Temple's bound with a proved gap for a 16-site piece of the square lattice in the Hubbard model

The sites, with one orbital each, lie on a square grid:

 1   2   3   4
 5   6   7   8   9  10  11  12
                13  14  15  16

The 21 nearest-neighbour bonds are 1–2–3–4, 5–6–…–12, 13–14–15–16, 1–5, 2–6, 3–7, 4–8, 9–13, 10–14, 11–15 and 12–16. The Hamiltonian is H = −t Σ hᵢⱼ + Σ εᵢnᵢ + U Σ nᵢ↑nᵢ↓, where hᵢⱼ = Σσ (c†ᵢσ cⱼσ + h.c.) hops along a bond. Here t = 1 and U = 8, so energies are in units of t. The site energy εᵢ is 1 on sites 4 and 13, and 0 elsewhere.

With four electrons and total spin 0, this finite lattice model has 5,440 multiplets, with energies E₀ ≤ E₁ ≤ …. We bound E₀ from both sides, using only products of the Hamiltonian with vectors.

Bounds are rounded outwards: lower ones (including Temple's ρ) down, and upper ones (the mean energies) up. Differences and percentages come from the printed numbers.

Temple's inequality says that a state with mean energy m and variance σ² gives E₀ ≥ m − σ²/(ρ − m), provided that m < ρ ≤ E₁. It follows from ⟨(H − E₀)(H − ρ)⟩ ≥ 0. A Ritz value for E₁ is an upper bound, so it can't serve as ρ. But the repulsion is positive, so no level Eⱼ falls as U grows, and at U = 0 all are known. The one-electron levels are −2.667, −2.532, −1.782, −1.347, −0.743, −0.532, −0.401, 0, 0.401, 0.653, 0.743, 0.879, 1.782, 2, 2.667 and 2.879. Listing their occupations from the lowest up, the free singlets begin:

level | occupations | energy
E₀ | 22 | −10.398
E₁ | 211 | −9.648
E₂ | 121 | −9.513
E₃ | 2101 | −9.213
E₄ | 1201 | −9.078
E₅ | 202 | −8.898

The free E₁ gives ρ = −9.648, but at U = 8 the best trial state has m = −9.4546746, which is above it. So start from E₃ ≥ −9.214 and raise U in steps, with the start and the steps planned from the numerical low spectrum up to the final U. Eⱼ ≥ x means that at most j levels lie below x, so finding i of them in a window under x leaves at most j − i below the window, there and at all larger U. Residuals verify each value to 10⁻⁴ (0.05 s in all, without the planning).

U | known | eigenvalues found below that | conclusion
1.1 | E₃ ≥ −9.214 | −9.2171 | E₂ ≥ −9.218
1.9 | E₂ ≥ −9.218 | −9.2275 | E₁ ≥ −9.228

So ρ = −9.228 is valid at U = 8, whereas such a chain from E₂ is estimated to end near −9.52. The trial states are Lanczos vectors grown from the free ground singlet, which has Σ⟨nᵢ↑nᵢ↓⟩ = 2×0.0055 + 2×0.0337 + 2×0.0263 + 2×0.0013 + 2×0.0056 + 2×0.0361 + 2×0.0343 + 2×0.0088 = 0.3032, and so m ≈ −10.398 + 8×0.3032. The tridiagonal matrix begins with −7.97, 3.69, 10.14, 3.76, 4.40 on its diagonal and 4.04, 4.79, 9.51, 4.87 beside it. Lehmann's bound is Temple's for the vector of the same Krylov space that makes it highest. Widths are shares of the 1.48 that m gains in all.

Lanczos steps | m ≥ E₀ | σ² | ρ − m | Temple | width | Lehmann | width
0 | −7.972 | 16.3 | −1.256 | no bound | – | no bound | –
1 | −9.235938 | 2.0437 | 0.007938 | −266.7 | 17396% | −265.3 | 17302%
2 | −9.349 | 0.565 | 0.121 | −14.1 | 321% | −13.1 | 253%
3 | −9.417 | 0.195 | 0.189 | −10.45 | 70% | −10.16 | 50%
4 | −9.435 | 0.101 | 0.207 | −9.93 | 33% | −9.72 | 19%
6 | −9.451 | 0.0208 | 0.223 | −9.545 | 6.4% | −9.502 | 3.4%
8 | −9.45428 | 0.00219 | 0.22628 | −9.4640 | 0.66% | −9.4611 | 0.46%
10 | −9.45457 | 0.000490 | 0.22657 | −9.4568 | 0.15% | −9.4558 | 0.083%
12 | −9.454646 | 0.0001302 | 0.226646 | −9.45523 | 0.039% | −9.45493 | 0.019%
15 | −9.4546698 | 0.00002023 | 0.2266698 | −9.454760 | 0.0061% | −9.454708 | 0.0026%
20 | −9.4546746 | 0.00000045 | 0.2266746 | −9.454677 | 0.00016% | −9.454676 | 0.000095%

Taking E₀ ≈ −9.4546746, after four steps the upper bound is off by 0.020 and Temple's by 0.48. The inequality allows the admixed states to sit at ρ, 0.227 above E₀, while their typical excitation energy σ²/(m − E₀) is 0.101/0.020 ≈ 5.1. The numerical E₁ ≈ −8.727 in place of ρ would narrow Temple's last bracket by a factor of 3.21. Temple's last bound is −9.454677, and Lehmann's best gives −9.454676 ≤ E₀ ≤ −9.4546746. This singlet is nondegenerate, with the next at least 0.2266746 higher.